An image state above a dielectric film in a pressing field

A film of thickness d = 10 and permittivity 11/9 lies on a metal, so v = 0.025/z + 0.2475Σ (−0.1)ⁿ⁻¹/(z + 10n) over n ≥ 1. In atomic units H = −½ d²/dz² + V on the continuum z > 0, with a hard wall at 0 and V = −v + 0.0002z. Enclose E, the lowest level.

Bounds are rounded outwards (lower ones down, upper ones up), and coefficients so as to raise the parabola. Gaps and percentages come from the printed numbers.

Near 0, v ≈ 0.025/z + 0.02359, and far out v ≈ 0.25/z − (45/22)/z². Since V ≥ −0.25/z, the Coulomb level with no nodes, n = 1, gives E ≥ −0.25²/(2·1²) = −1/32. V is concave in z², so it lies below the parabola −0.01307 + 0.00002294z² that touches at z = 15. Its frequency is ω = √0.00004588, so E ≤ −0.01307 + 1.5ω ≤ −0.0029.

The positive function ψ = z (z + 17)^(2.89) exp(−0.2z) has
  Hψ/ψ = V − 0.02 + 0.03/z + 0.748/(z + 17) − 2.73105/(z + 17)².
Interval arithmetic shows that this exceeds −0.00527 everywhere, so by Barta's theorem E does too.
Some values, each from the unrounded v:
z | z·v | V | parabola | Hψ/ψ
0.4 | 0.0341 | −0.0851 | −0.0131 | 0.00389
1 | 0.0464 | −0.0462 | −0.0130 | −0.00307
3 | 0.0791 | −0.0258 | −0.0129 | −0.00519
7 | 0.121 | −0.0159 | −0.0119 | −0.00516
10 | 0.141 | −0.0121 | −0.0108 | −0.00515
20 | 0.179 | −0.00493 | −0.00389 | −0.00521
30 | 0.197 | −5.64e-4 | 0.00758 | −0.00489
70 | 0.224 | 0.0108 | 0.0993 | −5.33e-4

Temple's E ≥ ⟨H⟩ − variance/(ρ − ⟨H⟩) needs a floor ρ under all but one level. Counting nodes in a staircase below V gives ρ = 0.00337. The trial φ = z (1 + 0.125z)exp(−0.15z) has Hφ = z (0.023125 − 0.00140625z)exp(−0.15z) + (V + 0.025/z)φ, so ⟨H⟩ ≈ 0.00509 − 0.01302 + 0.00280 = −0.00513, the first term being kinetic, with variance 4.53e-7. Subtracting 4.53e-7/0.0085 gives E ≥ −0.00519.

Lehmann's and Ritz's bounds from z (1 + (α − 0.025)z)exp(−αz), with a geometric sequence of α chosen afresh in each row. The moments (uncertified) are Ritz's, and the variance is that of the mixture with the highest Temple bound. Gaps are relative to the last ⟨v⟩.
functions | first α | ratio | ⟨z⟩ | ⟨v⟩ | variance | lower | upper | gap/⟨v⟩ | seconds, given the α
1 | 0.15 | – | 14.0 | 0.0130 | 4.5e-7 | −0.005181 | −0.005126 | 0.0042 | 0.009
2 | 0.17 | 1.2 | 13.6 | 0.0132 | 4.4e-8 | −0.0051574 | −0.0051524 | 3.8e-4 | 0.009
3 | 0.12 | 1.3 | 13.5 | 0.0132 | 7.2e-8 | −0.00515610 | −0.00515533 | 5.8e-5 | 0.01
5 | 0.2 | 1.2 | 13.5 | 0.0132 | 3.7e-9 | −0.005155808 | −0.005155710 | 7.4e-6 | 0.02
8 | 0.1 | 1.2 | 13.5 | 0.0132 | 9.1e-13 | −0.005155728021 | −0.005155727926 | 7.2e-9 | 0.02

So −0.005155728021 ≤ E ≤ −0.005155727926. Half of the variance comes from z < 19 with one function, and from z < 33 with 8. Relative to ⟨v⟩, the earlier lower bounds fall short of the best upper one by 198% (Coulomb) and 0.87% (Barta).

Some low levels:
level | parabola | lower | upper
1 | −0.0029 | −0.005156 | −0.005155
2 | 0.006142 | 0.003527 | 0.003529
3 | 0.011713 | 0.008959 | 0.008960
4 | 0.016145 | 0.013266 | 0.013270